One electron on the bare nuclei of C₅H₄O₂S (SMILES O=C(O)c1cccs1)

The 12 nuclei of C₅H₄O₂S are fixed by this idealized Z-matrix, in bohr and degrees:
O1
C2 O1 2.3
O3 C2 2.55 O1 119
C4 C2 2.75 O1 129 O3 180
C5 C4 2.6 C2 129 O1 180
C6 C5 2.7 C4 113 C2 180
C7 C6 2.6 C5 112 C4 0
S8 C7 3.25 C6 112 C5 0
H9 O3 1.85 C2 103 O1 0
H10 C5 2.05 C4 123 C2 0
H11 C6 2.05 C5 125 C4 180
H12 C7 2.05 C6 128 C5 180
One nonrelativistic electron in ℝ³ has H = −½Δ − Σ Zᵢ/rᵢ in atomic units. We enclose the deepest levels of this ion, C₅H₄O₂S⁶⁵⁺.

Bounds are rounded outwards (lower ones down, upper ones up). Percentages come from the printed numbers.

Near a nucleus Z, the other 11 attract by Φ + U₁ + U₂ + …, where the multipole Uₗ has the angular mean square (Mₗrˡ)²/(2l+1), so M₁ is the field. Its 1s level should be near e = −Z²/2 − Φ. Distances are shown rounded, but all sums use them unrounded.
S8: Φ = 8/5.92 + 6/5.22 + 8/7.45 + 6/3.27 + 2×6/4.86 + 6/3.25 + 1/8.69 + 1/6.83 + 1/6.84 + 1/4.63 ≈ 10.346, so e ≈ −138.346. The fields, 0.57 from C7, 0.56 from C4, 0.25 from C5, 0.25 from C6 and 7 more, combine to M₁ = 1.54; M₂ = 0.285 and M₃ = 0.085.

Cutting space into disjoint balls and their exterior, with Neumann conditions, lowers every level. For a nucleus alone in a ball of radius d, the slopes of hydrogen's regular s and p solutions at Zd give floors, in units of Z²: S (d = 0.9) has its first two levels above −0.501×256 and −0.127×256; O (d = 0.6) has no level under −0.509×64; C (d = 0.7) has no level under −0.522×36; H (d = 0.5) has no level under −3.056. In O1's ball the others attract by at most Σ Z/(distance − 0.6) ≈ 6/1.7 + 8/3.58 + 6/3.96 + 6/6.37 + 6/8.37 + 6/8.11 + 16/5.32 + 1/3.49 + 1/7.16 + 1/10.3 + 1/9.86, which rounds up to 13.4. The exterior's potential is harmonic, so it is lowest on some ball's surface. For each ball, here are that attraction, the floors under its first two levels, and the floor under the potential on its surface.
ball | others | first | second | surface
O1 | 13.4 | −46.0 | – | −26.8
C2 | 19.9 | −38.7 | – | −28.5
O3 | 13.3 | −45.9 | – | −26.7
C4 | 20.5 | −39.3 | – | −29.1
C5 | 17.5 | −36.3 | – | −26.1
C6 | 16.1 | −34.9 | – | −24.7
C7 | 16.8 | −35.6 | – | −25.4
S8 | 13.1 | −141.4 | −45.7 | −30.9
H9 (the worst H) | 15.8 | −18.9 | – | −17.8
So at most one level lies under ρ = −46, set by O1's first level, and the ground energy is at least −141.4, against −2178 for the united atom. The balls tried give no ρ a full hartree above the 1s levels of C and O, so those aren't enclosed.

With that count, Temple's lower bound lies about σ²/(−46 − e) under the energy of a trial function with variance σ². A plain 1s has σ² ≈ M₁²/Z² + 9M₂²/2Z⁴ + 45M₃²/Z⁶. The factor 1 + Σ Uₗ(1/(lZ²) + r/((l+1)Z)), over l ≤ L, cancels those multipoles and gains about 9M₁²/4Z⁴ + 15M₂²/2Z⁶ + 525M₃²/8Z⁸.
S8: σ² ≈ 1.54²/256 + 0.285²/14564 + 0.085²/372827 ≈ 0.0093, and with every remainder bounded it is at most 0.0093, costing 0.0093/92.3 = 0.00010. Polarizing gains 8.1×10⁻⁵ + 3.6×10⁻⁸ + 1.1×10⁻¹⁰, and leaves σ² ≤ 6.0×10⁻⁶, 6.8×10⁻⁸, 4.7×10⁻⁸ for L = 1, 2, 3.

Temple's and Ritz's bounds take 0.1 s of interval arithmetic. The table has the level's enclosure without polarization, its widths before rounding as L grows, and the best enclosure.
level | near | L=0 | widths at L=1, 2, 3 | best | width/Φ
1 | S8 | [−138.345916, −138.345815] | 6×10⁻⁸, 7×10⁻¹⁰, 5×10⁻¹⁰ | [−138.345896690, −138.345896688] | 2×10⁻⁸%

To more digits S8's e is in [−138.3458158, −138.3458157], so level 1 lies between 8.08×10⁻⁵ and 8.10×10⁻⁵ below it. The balls' −141.4 was 2.2% too low.